Casimir inequalities for a spin-1 Heisenberg strip with two sites, one triangle and two squares per cell

Each cell n ∈ ℤ has spins aₙ and bₙ of length 1 (ħ = 1), and

H = Σₙ [aₙ·aₙ₊₁ + 2 (aₙ·bₙ₊₁ + bₙ·aₙ₊₂ + aₙ·aₙ₊₂)].

Bound the ground-state energy per cell, e, in exact rationals by adding angular momenta.

Bounds are rounded outwards (lower ones down, upper ones up), but a fraction's decimal after ≈ is rounded to the nearest. The gap and percentages come from the printed bounds, and the one after “at most” is rounded up.

Averaged over n, let x = ⟨aₙ·aₙ₊₁⟩, y = ⟨aₙ·bₙ₊₁ + bₙ·aₙ₊₂⟩/2 and z = ⟨aₙ·aₙ₊₂⟩, so that e = x + 4y + 2z. A block here is two groups of spins, with one coupling inside each and one between them. The pairs in a group of total length A add up to [A(A + 1) − Σs(s + 1)]/2, and groups of lengths A ≥ B have a scalar product in [−B(A + 1), AB]. A block's lowest level, averaged over its images under the lattice's symmetries, is a linear inequality on the means, and a linear program combines these.

Single bonds give x ≥ −2, y ≥ −2 and z ≥ −2, so e ≥ −2 − 8 − 4 = −14.

Blocks of three spins:
- With a₁ + a₃ of length 0, 1 or 2, a₂·(a₁ + a₃) + 2 a₁·a₃ is at least 0 − 4 = −4, −2 − 2 = −4 or −3 + 2 = −1, so x + z ≥ −2 (the last optimum had −4).
- b₂·(a₁ + a₄) ≥ −1×(2 + 1), so y ≥ −3/2 (was −2).
- a₃·(a₁ + b₁) ≥ −1×(2 + 1), so y + z ≥ −3 (was −4).
Then e = (x + z) + 3y + (y + z) ≥ −2 − 9/2 − 3 = −19/2 = −9.5. An optimal point is x = −1/2, y = −3/2, z = −3/2.

Blocks of four spins:
- With a₂ + a₃ of length 0, 1 or 2, 2 (a₁ + a₄)·(a₂ + a₃) + 3 a₂·a₃ is at least 0 − 6 = −6, −6 − 3 = −9 or −12 + 3 = −9, so 7x + 4z ≥ −9 (was −19/2).
- a₃·(a₁ + b₁ + b₄) ≥ −1×(3 + 1), so 2y + z ≥ −4 (was −9/2).
Then e = (1/7)(7x + 4z) + (8/7)y + (10/7)(2y + z) ≥ −9/7 − 12/7 − 40/7 = −61/7 ≈ −8.7143. An optimal point is x = −5/7, y = −3/2, z = −1. Such blocks of five or six gain nothing in x, y and z alone.

Bring in the uncoupled p = ⟨aₙ·bₙ + bₙ·aₙ₊₁⟩/2, q = ⟨bₙ·bₙ₊₃⟩ and r = ⟨aₙ·bₙ₊₃ + bₙ·aₙ₊₄⟩/2, which must cancel in the end:
- With a₁ + b₁ + a₂ of length 0, 1, 2 or 3, 3 a₃·(a₁ + b₁ + a₂) + a₁·b₁ + a₁·a₂ + b₁·a₂ is at least 0 − 3 = −3, −6 − 2 = −8, −9 + 0 = −9 or −12 + 3 = −9, so 4x + 3y + 3z + 2p ≥ −9.
- With a₁ + a₂ of length 0, 1 or 2, −2 b₁·(a₁ + a₂) + a₁·a₂ is at least 0 − 2 = −2, −2 − 1 = −3 or −4 + 1 = −3, so x − 4p ≥ −3.
- With a₁ + b₁ + b₄ of length 0, 1, 2 or 3, 3 a₃·(a₁ + b₁ + b₄) + a₁·b₁ + a₁·b₄ + b₁·b₄ is at least 0 − 3 = −3, −6 − 2 = −8, −9 + 0 = −9 or −12 + 3 = −9, so 6y + 3z + p + q + r ≥ −9.
- With a₁ + b₁ of length 0, 1 or 2, −2 b₄·(a₁ + b₁) + a₁·b₁ is at least 0 − 2 = −2, −2 − 1 = −3 or −4 + 1 = −3, so p − 2q − 2r ≥ −3.
Then e = (2/11)(4x + 3y + 3z + 2p) + (3/11)(x − 4p) + (6/11)y + (16/33)(6y + 3z + p + q + r) + (8/33)(p − 2q − 2r) ≥ −18/11 − 9/11 − 9/11 − 48/11 − 8/11 = −92/11 ≈ −8.3636. An optimal point is x = −9/11, y = −3/2, z = −17/22, p = 6/11, q = 1, r = 17/22.

Bring in the uncoupled t = ⟨aₙ·bₙ₊₂ + bₙ·aₙ₊₃⟩/2, which must cancel in the end:
- With a₁ + b₁ + a₂ + b₄ of length 0, 1, 2, 3 or 4, 4 a₃·(a₁ + b₁ + a₂ + b₄) + a₁·b₁ + a₁·a₂ + a₁·b₄ + b₁·a₂ + b₁·b₄ + a₂·b₄ is at least −4, −11, −13, −14 or −14, so 5x + 8y + 4z + 2p + q + r + t ≥ −14.
- With a₁ + a₂ of length 0, 1 or 2, −2 b₄·(a₁ + a₂) + a₁·a₂ is at least 0 − 2 = −2, −2 − 1 = −3 or −4 + 1 = −3, so x − 2r − 2t ≥ −3.
- b₁·b₄ ≤ 1×1, so q ≤ 1.
Then e = (3/22)(5x + 8y + 4z + 2p + q + r + t) + (1/4)(x − 4p) + (3/44)(x − 2r − 2t) + (16/33)(6y + 3z + p + q + r) + (8/33)(p − 2q − 2r) − (3/22)q ≥ −21/11 − 3/4 − 9/44 − 48/11 − 8/11 − 3/22 = −89/11 ≈ −8.0909. An optimal point is x = −5/11, y = −3/2, z = −9/11, p = 7/11, q = 1, r = 9/11, t = 5/11.

All two-group blocks of up to six among nine consecutive spins (ordered a₁, b₁, a₂, …), with 12 unknowns, give e ≥ −1251/157 ≈ −7.9682 from 10 inequalities, a separate certificate that is not printed. The uncoupled p, q, r and t were picked with hindsight, by trying subsets of the means in this program's certificate.

From above, take products of blocks in which two groups at full length are coupled to their least total spin. The projection theorem gives the moments, and a bond between blocks has their product. Periods of 1, 2, 3 and 4 cells were searched.
- Single spins, repeated every three cells: point a₁, b₁, b₃ up and a₂, b₂, a₃ down. Then x = (−2×1 + 1)/3 = −1/3, y = −1 and z = (−2×1 + 1)/3 = −1/3, so e ≤ −5.
- Pairs: nothing lower was found.
- Up to four spins, repeated every three cells: couple a₁ + b₁ + a₅ (spin 3) with a₃ to total spin 2, pointing up, so that, for example, ⟨a₁·a₃⟩ = −4/3, ⟨aᶻ₁⟩ = 8/9 and ⟨aᶻ₃⟩ = −2/3; point b₂, b₃ down. Then x = (64/81 − 2×16/27)/3 = −32/243, y = (−4×8/9 − 16/27 − 4/3)/6 = −74/81 and z = (−2×4/3 + 64/81)/3 = −152/243, so e ≤ −136/27 ≈ −5.0370.

Numerically, weighted clusters of 8 spins certify e ≥ −8.005 (0.3 s for the best cluster tried), and a matrix-product state of bond dimension 32 certifies e ≤ −6.849 (2 s). The gap between the rational bounds −1251/157 (from all two-group blocks) and −136/27 is 2.93, about 43% of |e| ≈ 6.849. By the numerical bounds, the rational lower bound's own error is at most 39% of that gap.

The matrix-product state has x = −0.416, y = −1.276, z = −0.665, p = 0.488, q = 0.826, r = 0.512 and t = 0.284 (uncertified). Its excess over −89/11, which includes its own error, is the sum of each inequality's slack times its multiplier:

inequality | slack | multiplier | product
5x + 8y + 4z + 2p + q + r + t ≥ −14 | 1.650 | 3/22 | 0.225
x − 4p ≥ −3 | 0.632 | 1/4 | 0.158
x − 2r − 2t ≥ −3 | 0.992 | 3/44 | 0.068
6y + 3z + p + q + r ≥ −9 | 1.175 | 16/33 | 0.570
p − 2q − 2r ≥ −3 | 0.812 | 8/33 | 0.197
q ≤ 1 | 0.174 | 3/22 | 0.024

These products, from the rounded means, add up to 1.242.

With coupling J on the y and z bonds, e = x + 2Jy + Jz. Keep to coupled pairs. Other blocks then matter too:
- a₂·(a₁ + a₃) ≥ −1×(2 + 1), so x ≥ −3/2.
- With a₁ + a₃ of length 0, 1 or 2, 2 a₂·(a₁ + a₃) + a₁·a₃ is at least 0 − 2 = −2, −4 − 1 = −5 or −6 + 1 = −5, so 4x + z ≥ −5.
- a₂·(a₁ + a₃ + b₃) ≥ −1×(3 + 1), so 2x + y ≥ −4.
- a₃·(b₁ + a₂ + a₄ + b₄) ≥ −1×(4 + 1), so x + y ≥ −5/2.
- With a₂ + a₃ of length 0, 1 or 2, (a₁ + a₄)·(a₂ + a₃) + 3 a₂·a₃ is at least 0 − 6 = −6, −3 − 3 = −6 or −6 + 3 = −3, so 5x + 2z ≥ −6.

J | optimal x, y, z | e ≥
0 to 1/6 | −3/2, −1, 1 | −3/2 − J
1/6 to 2/9 | −4/3, −7/6, 1/3 | −4/3 − 2J
2/9 to 4/7 | −1, −3/2, −1/2 | −1 − (7/2)J
4/7 to 4 | −5/7, −3/2, −1 | −5/7 − 4J